A stack of six layers of electrons

Fermions with the Coulomb interaction fill parallel planes, each with density 1/(πr_s²) and a neutralizing background in that plane, with no tunnelling. In Hartree units, we bound the ground-state energy per particle, ε, for d = 1, 1.5 and 5.

Layer | Height z | Charge | r_s | Flavours | Principal masses
1 | 0 | −1 | 3 | 2 | 2
2 | d | −1 | 2 | 4 | 2
3 | 3d | −1 | 2 | 6 | 0.5
4 | 4d | −1 | 2 | 4 | 5, 20
5 | 5d | −1 | 2 | 2 | 5, 10
6 | 6d | −1 | 1.5 | 2 | 1, 9

Bounds on ε are rounded outwards (lower ones down, upper ones up). Gaps and the trial's gain come from the printed numbers.

A layer with ν flavours has kinetic energy at least t = 1/(ν m r_s²), and its Fermi sea has the exchange energy −8/(3π√ν r_s), with m the masses' geometric mean and exchange reduced by the ellipse. From above, each layer is independently a sea, a polarized sea or a crystal (a polarized determinant of Gaussians on a triangular lattice). Let x be its share of the particles.

Layer | Share x | t | Exchange | Best state | Kinetic | Potential
1 | 4/56 | 0.0278 | −0.200 | crystal | 0.0704 | −0.3061
2 | 9/56 | 0.0312 | −0.212 | crystal | 0.1574 | −0.4584
3 | 9/56 | 0.0833 | −0.173 | sea | 0.0833 | −0.1733
4 | 9/56 | 0.00625 | −0.206 | crystal | 0.0626 | −0.4970
5 | 9/56 | 0.0177 | −0.298 | crystal | 0.0649 | −0.4871
6 | 16/56 | 0.0741 | −0.372 | polarized | 0.1481 | −0.5259
So Σxt = 0.0454 and ε ≤ −0.325.

From below (Onsager, Lieb–Narnhofer), smear each charge of layer i, and its background, over a ball of radius Rᵢ, and let zᵢⱼ be the layers' distances. By Newton's theorem that can only lower repulsion. The smeared energy is positive, once the self-energies 3x/(5R) are added. A sheet's potential is −2πn|z|, so unsmearing the backgrounds costs xᵢ⟨|zᵢⱼ + h − h′| − zᵢⱼ⟩/r_s,j² for each ordered pair of layers, h and h′ being heights in their balls. Within a layer that's 18xR/(35r_s²). For hollow shells 3/5 and 18/35 become 1/2 and 2/3.

d = 1 | 1 | 2 | 3 | 4 | 5 | 6
R | 1.97 | 1.79 | 1.59 | 1.45 | 1.36 | 1.4
R/r_s | 0.66 | 0.90 | 0.80 | 0.73 | 0.68 | 0.93
self-energy | 0.0218 | 0.0539 | 0.0606 | 0.0665 | 0.0709 | 0.1224
own background | 0.0080 | 0.0370 | 0.0329 | 0.0300 | 0.0281 | 0.0914
The overlap 5–6 (1.36 + 1.4 > 1) costs 0.0153, 3–4 (1.59 + 1.45 > 1) costs 0.0119, 1–2 (1.97 + 1.79 > 1) costs 0.0097, 4–5 (1.45 + 1.36 > 1) costs 0.0092 and 2–3 (1.79 + 1.59 > 2) costs 0.0014. The remaining overlaps 1–3, 2–4, 3–5 and 4–6 together cost 0.0009. So ε ≥ 0.0454 − 0.3961 − 0.2274 − 0.0484, which certifies −0.627.

d = 1.5 | 1 | 2 | 3 | 4 | 5 | 6
R | 2.17 | 1.94 | 1.81 | 1.64 | 1.58 | 1.5
R/r_s | 0.72 | 0.97 | 0.91 | 0.82 | 0.79 | 1.0
self-energy | 0.0197 | 0.0497 | 0.0533 | 0.0588 | 0.0610 | 0.1143
own background | 0.0089 | 0.0401 | 0.0374 | 0.0339 | 0.0326 | 0.0980
The overlap 5–6 (1.58 + 1.5 > 1.5) costs 0.0064, 3–4 (1.81 + 1.64 > 1.5) costs 0.0063, 1–2 (2.17 + 1.94 > 1.5) costs 0.0056 and 4–5 (1.64 + 1.58 > 1.5) costs 0.0045. The remaining overlaps 2–3, 3–5 and 4–6 together cost less than 0.0001. So ε ≥ 0.0454 − 0.3568 − 0.2509 − 0.0229, which certifies −0.586.

d = 5 | 1 | 2 | 3 | 4 | 5 | 6
R | 3.24 | 2.16 | 2.16 | 2.16 | 2.16 | 1.62
R/r_s | 1.1 | 1.1 | 1.1 | 1.1 | 1.1 | 1.1
self-energy | 0.0132 | 0.0446 | 0.0446 | 0.0446 | 0.0446 | 0.1058
own background | 0.0132 | 0.0446 | 0.0446 | 0.0446 | 0.0446 | 0.1058
The overlap 1–2 costs less than 0.0001. So ε ≥ 0.0454 − 0.2974 − 0.2974 − 0.0001, which certifies −0.550.

ε ≥ | d = 1 | d = 1.5 | d = 5
equal shells | −0.663 (R = 1.19) | −0.618 (R = 1.32) | −0.583 (R = 1.59)
unequal shells | −0.657 | −0.612 | −0.574
unequal balls | −0.627 | −0.586 | −0.550
best gap/0.370, the trial's gain over Σxt | 82% | 71% | 61%